Three lower bounds compared for a sech-type well in two-dimensional hyperbolic space

(a) A particle in two-dimensional hyperbolic space of curvature −1 has H = −∇² + V with V = −8 sech⁶r (ħ²/2m = 1), where r is the distance from a fixed point. E₀ is its lowest energy. Bound E₀ by a solvable potential, by a factorization and by Temple's inequality.
(b) As in (a), with V = −36 sech⁶r.

Bounds are rounded outwards (lower ones down, upper ones up), and energy variances are rounded up. Gaps, percentages and ratios of misses come from the rounded numbers as printed.

(a) The ground state has no node, so work among radial states. Here ∇²ψ = ψ″ + ψ′ coth r, with weight sinh r. Put y = sech²r ∈ (0, 1], so that y′ = −2y tanh r, tanh²r = 1 − y and V = −8y³.

The Pöschl–Teller potential V₀ = −70y/9 has levels eₙ = 1/4 − (11/6 − 2n)² for n < 11/12, and a continuum from 1/4. Since
  V − V₀ + 2/9 = 2/9 + 70y/9 − 8y³ = (1 − y)(2/9 + 8y + 8y²) ≥ 0
min–max gives E₀ ≥ −28/9 − 2/9 = −10/3.

For real W(r), integrating ‖ψ′ + Wψ‖² by parts gives H = A†A + U, with A = d/dr + W and U = V + div W − W², where div W = W′ + W coth r. As A†A ≥ 0, E₀ ≥ inf U, and a number lies under U if the difference can be written with no negative term. With W = (a + by) tanh r, U = a − a² + (a² − 2ab + a − b)y + (2ab − b² + 3b)y² + (b² − 8)y³, and inf U is largest near a = 1.32 and b = 2.05. For W = (41/30 + 2y) tanh r,
  div W = 41/30 − 19y/30 + 6y² and W² = 1681/900 + 3239y/900 − 22y²/15 − 4y³
  U = −451/900 − 3809y/900 + 112y²/15 − 4y³
  U + 19/15 = 689/900 − 3809y/900 + 112y²/15 − 4y³ = (1 − y)[4(y − 13/30)² + 13/900] ≥ 0
so E₀ ≥ −19/15 > −1.267.

Let E₁ be the bottom of the rest of the spectrum in this sector. The Pöschl–Teller potential V₀ = −35y/4 has levels eₙ = 1/4 − (2 − 2n)² for n < 1, and a continuum from 1/4. Since
  V − V₀ = 35y/4 − 8y³ = y(1 − y)(8 + 8y) + 3y/4 ≥ 0
min–max gives E₁ ≥ 1/4. If E₁ ≥ ρ, then (H − E₀)(H − ρ) ≥ 0, so a state of mean energy η < ρ and variance σ² gives Temple's bounds η − σ²/(ρ − η) ≤ E₀ ≤ η.

For ψ = (1 + 2y)φ with φ = (sech r)^(3/2), (H + 1)ψ = (1/4 − 47y/4 + 63y²/2 − 8y³ − 16y⁴)φ. Averaging over the normalized φ², ⟨yⁿ⁺¹⟩/⟨yⁿ⟩ = (n + 1)/(n + 2), so ⟨y⟩ = 1/2, ⟨y²⟩ = 1/3, ⟨y³⟩ = 1/4, ⟨y⁴⟩ = 1/5, ⟨y⁵⟩ = 1/6, ⟨y⁶⟩ = 1/7, ⟨y⁷⟩ = 1/8 and ⟨y⁸⟩ = 1/9. Then
  ‖ψ‖² = ⟨1 + 4y + 4y²⟩ = 1 + 2 + 4/3 = 13/3
  (ψ, (H + 1)ψ) = ⟨1/4 − 45y/4 + 8y² + 55y³ − 32y⁴ − 32y⁵⟩ = 1/4 − 45/8 + 8/3 + 55/4 − 32/5 − 16/3 = −83/120
  ‖(H + 1)ψ‖² = ⟨1/16 − 47y/8 + 2461y²/16 − 2977y³/4 + 4689y⁴/4 − 128y⁵ − 944y⁶ + 256y⁷ + 256y⁸⟩ = 1/16 − 47/16 + 2461/48 − 2977/16 + 4689/20 − 64/3 − 944/7 + 32 + 256/9 = 1307/1260
so η = −1 + (−83/120)/(13/3) = −603/520 and σ² = (1307/1260)/(13/3) − (83/520)² < 0.214. Thus E₀ ≥ −603/520 − 0.214/(1/4 + 603/520) > −1.312.

So −1.267 ≤ E₀ ≤ −1.159, a gap of 7.6% of the binding energy (1.42 below the continuum at 1/4). Numerically (uncertified) E₀ ≈ −1.1694. On the same scale the lower bounds −3.334, −1.267 and −1.312 miss it by 152%, 6.9% and 10%, and the upper by 0.73%. Here the factorization comes 0.1426/0.0976 ≈ 1.5 times closer than Temple's inequality.

(b) Put y = sech²r ∈ (0, 1], so that y′ = −2y tanh r, tanh²r = 1 − y and V = −36y³.

The Pöschl–Teller potential V₀ = −143y/4 has levels eₙ = 1/4 − (5 − 2n)² for n < 5/2, and a continuum from 1/4. Since
  V − V₀ + 1/4 = 1/4 + 143y/4 − 36y³ = (1 − y)(1/4 + 36y + 36y²) ≥ 0
min–max gives E₀ ≥ −99/4 − 1/4 = −25.

With W = (a + by) tanh r, U = a − a² + (a² − 2ab + a − b)y + (2ab − b² + 3b)y² + (b² − 36)y³, and inf U is largest near a = 3.90 and b = 4.97. For W = (31/8 + 5y) tanh r,
  div W = 31/8 − 9y/8 + 15y² and W² = 961/64 + 1519y/64 − 55y²/4 − 25y³
  U = −713/64 − 1591y/64 + 115y²/4 − 11y³
  U + 1169/64 = 57/8 − 1591y/64 + 115y²/4 − 11y³ = (y − 4/5)²(56989/5120 − 11y) + (99/5120)(y − 4/15)² ≥ 0
so E₀ ≥ −1169/64 > −18.266.

With the same comparison to V₀ = −143y/4, min–max gives E₁ ≥ −35/4 − 1/4 = −9.

For ψ = φ = sech⁸r, (H + 56)ψ = (72y − 36y³)φ. Averaging over the normalized φ², ⟨yⁿ⁺¹⟩/⟨yⁿ⟩ = (2n + 15)/(2n + 17), so ⟨y⟩ = 15/17, ⟨y²⟩ = 15/19, ⟨y³⟩ = 5/7, ⟨y⁴⟩ = 15/23 and ⟨y⁶⟩ = 5/9. Then
  (ψ, (H + 56)ψ) = ⟨72y − 36y³⟩ = 1080/17 − 180/7 = 4500/119
  ‖(H + 56)ψ‖² = ⟨5184y² − 5184y⁴ + 1296y⁶⟩ = 77760/19 − 77760/23 + 720 = 625680/437
so η = −56 + 4500/119 = −2164/119 and σ² = 625680/437 − (4500/119)² < 1.78. Thus E₀ ≥ −2164/119 − 1.78/(−9 + 2164/119) > −18.379.

So −18.266 ≤ E₀ ≤ −18.184, a gap of 0.46% of the zero-point energy (17.8). Numerically (uncertified) E₀ ≈ −18.2275. On the same scale the lower bounds −25.000, −18.266 and −18.379 miss it by 38%, 0.22% and 0.85%, and the upper by 0.24%. Here the factorization comes 0.1515/0.0385 ≈ 3.9 times closer than Temple's inequality.